3 + 2 unequal charges on the sphere S² with the logarithmic repulsion −ln r

5 classical particles lie on the unit sphere in ℝ³: 3 of kind A with charge q = 1 and 2 of kind B with charge q = 6. A pair at chord distance r has the energy qq′ times −ln r. Enclose the lowest total energy E₀.

Bounds are rounded outwards (lower ones down, upper ones up). Unless stated otherwise, gaps come from the printed bounds, and shares of the gap are rounded so that they add up.

With t = x·y = 1 − r²/2, two unit charges have f(t) = −½ ln(2 − 2t). The zonal polynomials of S² are P₁ = t, P₂ = (3t² − 1)/2, P₃ = (5t³ − 3t)/2, P₄ = (35t⁴ − 30t² + 3)/8, … By the addition theorem, Σ_ij z_i z_j P_k(t_ij) ≥ 0 for any weights z.

First take z = q. Then any h = Σ c_k P_k ≤ f with c₁, c₂, … ≥ 0 gives E₀ ≥ [225c₀ − 75h(1)]/2, as Σq = 15 and Σq² = 75. That is the Delsarte–Yudin problem for M = 3 equal particles. If their low multipoles vanished, a particle's partners would have Σ t^j = M⟨t^j⟩ − 1, with the uniform average ⟨t^j⟩, that is −1, 0, … The best h of degree m touches f at the nodes t of their Gauss or Radau rule, with weights w, and proves 37.5 Σ w f. The table uses the unrounded t and w.
m | t (w) | f(t) | lower bound
1 | −1/2 (2) | −0.5493 | −41.20

A single h touches f at the same t for all pairs, whatever their charges. Instead give pairs of the kinds a and b their own h_ab = c_ab + Σ G_k[a, b] P_k ≤ f. If the matrices G_k are positive semidefinite, each multipole term T_k = ½ Σ_ij q_i q_j G_k[a_i, a_j] P_k(t_ij) is nonnegative, and E is a constant plus Σ_pairs qq′(f − h_ab) + Σ T_k. A certificate of degree 2, checked in interval arithmetic, is
h_AA = −0.28892 + 0.633 P₁ + 0.2238 P₂
h_AB = −0.33953 + 0.4248 P₁ + 0.0306 P₂
h_BB = −0.41435 + 0.2851 P₁ + 0.0042 P₂
The G_k pass an exact positivity test, with determinants 1.3×10⁻⁵, 3.6×10⁻⁶. The constant is qq′c_ab for each pair, less ½q² Σ_k G_k[a, a] for each particle:
E₀ ≥ 3 × (−0.28892) + 36 × (−0.33953) + 36 × (−0.41435) − 1.5 × 0.8568 − 36 × 0.2893 = −39.70644.

Semidefinite programs give the best certificates. The middle columns are the dual optimum's nearest shell with at least 0.05 partners, as t (partners), and are uncertified.
degree | A around A | A around B | B around B | lower bound | seconds
1 | 0.235 (2) | −0.19 (3) | −0.852 (1) | −39.822 | 0.07
2 | 0.475 (2) | −0.242 (3) | −0.82 (1) | −39.705 | 0.1
3 | 0.513 (1.47) | −0.194 (3) | −0.85 (1) | −39.6206 | 0.2
6 | 0.513 (1.47) | −0.194 (3) | −0.85 (1) | −39.6206 | 0.2
12 | 0.513 (1.47) | −0.194 (3) | −0.85 (1) | −39.6206 | 0.4

The best of 800 numerical descents (point group C2v) has its nearest pairs in these ranges (up to four in a row).
pairs | t (partners) | energy of all such pairs
A around A | 0.52 (1.33), −0.46 (0.67) | −0.49827
A around B | −0.14 (2), −0.26 (1) | −15.42360
B around B | −0.86 (1) | −23.65176
So −39.6206 ≤ E₀ ≤ −39.5736. Relative to the correlation energy (the 25.09 saved over random positions), the gap is 6.5% with a single h of degree 1, and with matrices 0.99% at degree 1, 0.52% at 2, 0.19% at 3, 0.19% at 6 and 0.19% at 12.

From unrounded values, the last gap comes from T₃ (63%), f − h on AB pairs (30%), T₂ (6%) and other terms, each no larger (1% in all). In the degree-12 certificate, the top eigenvectors of G₁, G₂, …, times the charges, weight a B 3.88, 0.84, −1.11 times as much as an A, against the charge ratio 6.